The best order of 6 unequal ions on a ring

6 classical particles move on a circle of radius 1: 1 of kind A (charge q = 1), 2 of kind B (charge q = 2), 2 of kind C (charge q = 4) and 1 of kind D (charge q = 9). A pair at chord distance r adds qq′/r. Find the order in the ground state, and enclose its energy E₀.

Bounds, including the cost of other orders, are rounded outwards (lower ones down, upper ones up), and the closest rival's energy down and its slack up. Percentages come from the printed bounds.

Clusters first. Each pair is best off diametrically opposite, which gives AB 2 × 1, AC 2 × 2, AD 1 × 4.5, BB 1 × 2, BC 4 × 4, BD 2 × 9, CC 1 × 8, CD 2 × 18. So E₀ ≥ 90.5. The sum of a triple's three such pair energies has the minimum (certified as below) ABB 4.569 (×1), ABC 7.859 (×4), ABD 15.824 (×2), ACC 13.321 (×1), ACD 26.573 (×2), BBC 11.437 (×2), BBD 22.265 (×1), BCC 18.276 (×2), BCD 34.671 (×4), CCD 50.162 (×1). Each pair lies in 4 triples, and dividing the total by 4 gives E₀ ≥ 101.16. The 15 clusters of 4, divided by 6, give 109.73. The 6 clusters of 5, divided by 4, give 117.06.

In a fixed cyclic order a pair's angle θ stays between 0 and 2π, and with r = 2 sin(θ/2) its energy has a second derivative of at least (1/8)qq′. Under shifts δ with Σqδ = 0, the pairs' Taylor terms ½ × (1/8)qq′(δ − δ′)² add up to (11/8)Σqδ², as Σq = 22. So trial angles with net torques G (per radian) bound their whole order by E ≥ E_trial − Σ (2/11)G²/q. Take ACBCBD at 0, 48, 103, 158, 214, 292 degrees. For each later particle, a row gives the distance, the pair energy and the torque on that particle, each calculated from the angles.
A₁ | 0.813, 4.91719, 5.522 | 1.565, 1.27778, 0.508 | 1.963, 2.03743, 0.198 | 1.913, 1.04569, −0.16 | 1.118, 8.04731, −5.965
C₂ | 0.923, 8.66272, 8.32 | 1.638, 9.7662, 3.419 | 1.985, 4.03004, 0.247 | 1.696, 21.22521, −6.631
B₃ | 0.923, 8.66272, 8.32 | 1.648, 2.42681, 0.834 | 1.994, 9.02783, −0.355
C₄ | 0.939, 8.52022, 8.012 | 1.841, 19.55449, 4.15
B₅ | 1.259, 14.30114, 8.83
particle | G | slack
A₁ | −0.103 | 0.0019
C₂ | 0.167 | 0.0013
B₃ | 0.029 | 7.6×10⁻⁵
C₄ | −0.225 | 0.0023
B₅ | 0.103 | 0.00096
D₆ | 0.029 | 1.7×10⁻⁵
The rows' pair energies sum to 17.3254 + 43.68417 + 20.11736 + 28.07471 + 14.30114. The minimum for ACBCBD is therefore in [123.4962, 123.5028].

trial for ACBCBD | lower | upper | gap/E₀
equal spacing | 113 | 126 | 11%
equilibrium rounded to 5° | 123.36 | 123.59 | 0.19%
equilibrium rounded to 1° | 123.4962 | 123.5028 | 0.0053%
equilibrium rounded to 0.1° | 123.50173 | 123.50196 | 0.00019%
Measured from the final upper bound, the cluster bounds leave 27%, 18%, 11% and 5.2%.

The closest rival, ABCCBD, taken at 0, 36, 91, 159, 216, 294, has the torques −0.014, 0.113, −0.212, 0.274, −0.108, −0.054, so it can't go below its energy less its slack, 123.5349 − 0.0078 = 123.5271. Certifying all 16 orders (up to rotation and reflection) at their equilibria, in interval arithmetic, took 0.02 s.
rank | order | spacings, each to the nearest degree | E, at least
1 | ACBCBD | 48, 55, 55, 56, 78, 68 | 123.50192
2 | ABCCBD | 36, 55, 68, 57, 78, 66 | 123.5338
3 | ACCBBD | 49, 68, 55, 44, 77, 68 | 123.5496
4 | ACBDBC | 46, 56, 78, 78, 56, 46 | 123.5502
5 | ABDBCC | 35, 77, 78, 57, 68, 45 | 123.621
6 | ABCBCD | 36, 54, 55, 56, 93, 66 | 123.736
7 | ACBBDC | 46, 54, 43, 77, 93, 46 | 123.794
8 | ACBBCD | 48, 54, 42, 55, 93, 68 | 123.807
9 | ABDCBC | 35, 77, 93, 55, 55, 45 | 123.829
10 | ABBCCD | 35, 42, 54, 69, 94, 66 | 123.872
11 | ABCBDC | 34, 54, 56, 78, 93, 45 | 123.885
12 | ABCDBC | 34, 54, 93, 78, 56, 45 | 123.897
13 | ABBDCC | 34, 43, 76, 94, 69, 44 | 123.985
14 | ABCCDB | 33, 54, 69, 94, 76, 34 | 124.025
15 | ABBCDC | 34, 41, 54, 93, 93, 45 | 124.226
16 | ABCDCB | 33, 54, 93, 93, 54, 33 | 124.297
The first equilibrium's energy is at most 123.50193. So 123.50192 ≤ E₀ ≤ 123.50193, and the ground state is ACBCBD. Any inequivalent order costs at least 0.031 more, about 0.025% of E₀.